The 4sσ level of He⁺ beside an antiproton at R = 15 bohr

An electron in ℝ³ has H = −½Δ − 2/r_A + 1/r_B in atomic units, with A and B fixed 15 apart. In ξ = (r_A+r_B)/15 and η = (r_B−r_A)/15, 4sσ has axial angular momentum m = 0, 3 nodes in ξ and no node in η. We enclose the 4sσ eigenvalue E.

Bounds are rounded outwards (lower ones down, upper ones up). Gaps and percentages come from the printed numbers, unless stated otherwise.

At R = 0 the level is the 4s state of charge 1, at −1/32. At large R, 4sσ becomes A's n = 4 parabolic state with n₁ = 3, n₂ = 0, at −1/8.

With E = −(2/225)p², 2r_Ar_B(H−E) splits into
X = −∂(ξ²−1)∂ + p²(ξ²−1) − 15ξ on ξ > 1 and Y = −∂(1−η²)∂ + p²(1−η²) − 45η on |η| < 1.
Let α be X's fourth eigenvalue, and β Y's lowest. Both grow with p, and they cancel at the p of 4sσ. So any p and λ with α ≥ λ ≥ −β prove E ≥ −(2/225)p², and the reverse inequalities prove the reverse.

For a lower bound take p = 3.09 and λ = 34.5, and put ν = 15/2p = 250/103 and x = 6.18(ξ−1). Expand in Laguerre functions, f = e^(−x/2) Σ cₖLₖ(x). X is the diagonal 12.36(k+1/2) − ν(ν−1) − 15, plus D†D with D = x d/dx + x/2 − 147/103. D†D is a sum of squares that link neighbouring k. Dropping the squares that reach k ≥ 6 can only lower X − 34.5. It leaves a diagonal tail ≥ 27.3 and this form, exact in the proof and rounded here:
−46.78c₀² − 34.42c₁² − 22.06c₂² − 9.704c₃² + 2.656c₄² + 15.02c₅² + (1.427c₀ + c₁)² + (0.4272c₁ + 2c₂)² + (−0.5728c₂ + 3c₃)² + (−1.573c₃ + 4c₄)² + (−2.573c₄ + 5c₅)².
Gaussian elimination, here and below on the exact form, gives the pivots −44.7 (c₀), −33.2 (c₁), −17.7 (c₂), 1.94 (c₃), 4.84 (c₄), 5.79 (c₅). Each negative one counts an eigenvalue under λ, and with 3 negative pivots, α ≥ 34.5.

On series Σ (2l+1)uₗPₗ(η) of Legendre polynomials, Y + 34.5 has the form Σ [(2l+1)(l²+l−10.5)uₗ² + 45(l+1)(uₗ−uₗ₊₁)² + 9.5481(l+1)(l+2)(uₗ−uₗ₊₂)²/(2l+3)]. Dropping the squares that reach l ≥ 8 leaves a tail ≥ 61.5 and this symmetric 8×8 band matrix:
l | diagonal | to l+1 | to l+2 | pivot
0 | 40.87 | −45 | −6.365 | 40.9
1 | 121.0 | −90 | −11.46 | 71.4
2 | 225.2 | −135 | −16.37 | 92.4
3 | 358.2 | −180 | −21.22 | 111
4 | 532.9 | −225 | −26.04 | 146
5 | 761.6 | −270 | −30.85 | 277
6 | 1021 | −315 | – | 653
7 | 1028 | – | – | 837
With no negative pivot, β ≥ −34.5 and E ≥ −(2/225)(3.09)² ≥ −0.0849.

For an upper bound keep every square, but set the coefficients with k ≥ 6 or l ≥ 8 to zero, which can only raise α and β. At p = 3.07, λ = 34.3 and ν = 750/307, X − 34.3 gives
−46.69c₀² − 34.41c₁² − 22.13c₂² − 9.845c₃² + 2.435c₄² + 14.71c₅² + (1.443c₀ + c₁)² + (0.4430c₁ + 2c₂)² + (−0.5570c₂ + 3c₃)² + (−1.557c₃ + 4c₄)² + (−2.557c₄ + 5c₅)² + (−3.557c₅)²,
with pivots −44.6 (c₀), −33.2 (c₁), −17.8 (c₂), 1.74 (c₃), 2.63 (c₄), −9.80 (c₅), so α < 34.3. Y + 34.3 gives Σ [(2l+1)(l²+l−10.7)uₗ² + 45(l+1)(uₗ−uₗ₊₁)² + 9.4249(l+1)(l+2)(uₗ−uₗ₊₂)²/(2l+3)], which is about −24 at (u₀, u₁, u₂, u₃, u₄, u₅, u₆, u₇) = (30, 25, 17, 10, 5, 2, 1, 0). So β < −34.3 and E < −0.0837.

Keeping N Laguerre and L Legendre terms, and tuning p, gives these bounds on E. The spreads are the distances between the two bounds on α, and on β, at the true p.
N | L | α spread | β spread | lower | upper | gap/(−E) | time
0 | 0 | – | – | −0.171 | none | – | 6 ms
5 | 2 | 0.5 | 24 | −0.117 | −0.052 | 77% | 7 ms
5 | 4 | 0.5 | 5 | −0.0974 | −0.0793 | 22% | 7 ms
5 | 6 | 0.5 | 0.4 | −0.0859 | −0.0832 | 3.2% | 8 ms
6 | 8 | 0.08 | 0.007 | −0.08426 | −0.08402 | 0.29% | 8 ms
8 | 8 | 0.001 | 0.007 | −0.084135 | −0.084110 | 0.030% | 8 ms
10 | 10 | 3×10⁻⁵ | 4×10⁻⁵ | −0.08411486 | −0.08411464 | 0.00026% | 7 ms
13 | 12 | 1×10⁻⁷ | 1×10⁻⁷ | −0.08411469362 | −0.08411469289 | 8.7×10⁻⁷% | 8 ms
The first row, with no squares, solves 14p + 7.5/p − 56.25/p² = 60. With long cuts but one whole group of squares omitted, the bound is −0.118 without D†D (40% too low), −0.101 without 45(1−η) (20% too low) and −0.0892 without p²(1−η²) (6.0% too low).

Uncertified, the eigenfunctions of X and Y for 4sσ have ⟨ξ⟩ = 1.868, ⟨ξ²⟩ = 4.016, ⟨η⟩ = 0.909 and ⟨η²⟩ = 0.834. So ⟨1/r_A⟩ = (2/15)(1.868 + 0.909)/(4.016 − 0.834) = 0.116, ⟨1/r_B⟩ = (2/15)(1.868 − 0.909)/(4.016 − 0.834) = 0.0402. Their unrounded values give ⟨−½Δ⟩ = 0.108 and, by the virial theorem, dE/dR = −0.0016.

Going through the united atom's n = 4 shell, cuts that reach a gap of 0.01% before rounding give:
level | ξ, η nodes | p | N | L | E
4sσ | 3, 0 | 3.1 | 8 | 9 | [−0.084119, −0.084112]
4pσ | 2, 1 | 2.9 | 5 | 11 | [−0.075086, −0.075082]
4pπ | 2, 0 | 3.0 | 6 | 9 | [−0.080079, −0.080072]
4dσ | 1, 2 | 2.6 | 3 | 12 | [−0.059528, −0.059526]
4dπ | 1, 1 | 2.8 | 4 | 10 | [−0.068473, −0.068468]
4dδ | 1, 0 | 2.9 | 4 | 9 | [−0.074885, −0.074878]
4fσ | 0, 3 | 1.9 | 4 | 12 | [−0.030557, −0.030555]
4fπ | 0, 2 | 2.3 | 3 | 11 | [−0.047490, −0.047487]
4fδ | 0, 1 | 2.6 | 2 | 10 | [−0.059729, −0.059727]
4fφ | 0, 0 | 2.8 | 3 | 8 | [−0.068128, −0.068123]
This proves 4sσ < 4pπ < 4pσ < 4dδ < 4dπ < 4fφ < 4fδ < 4dσ < 4fπ < 4fσ.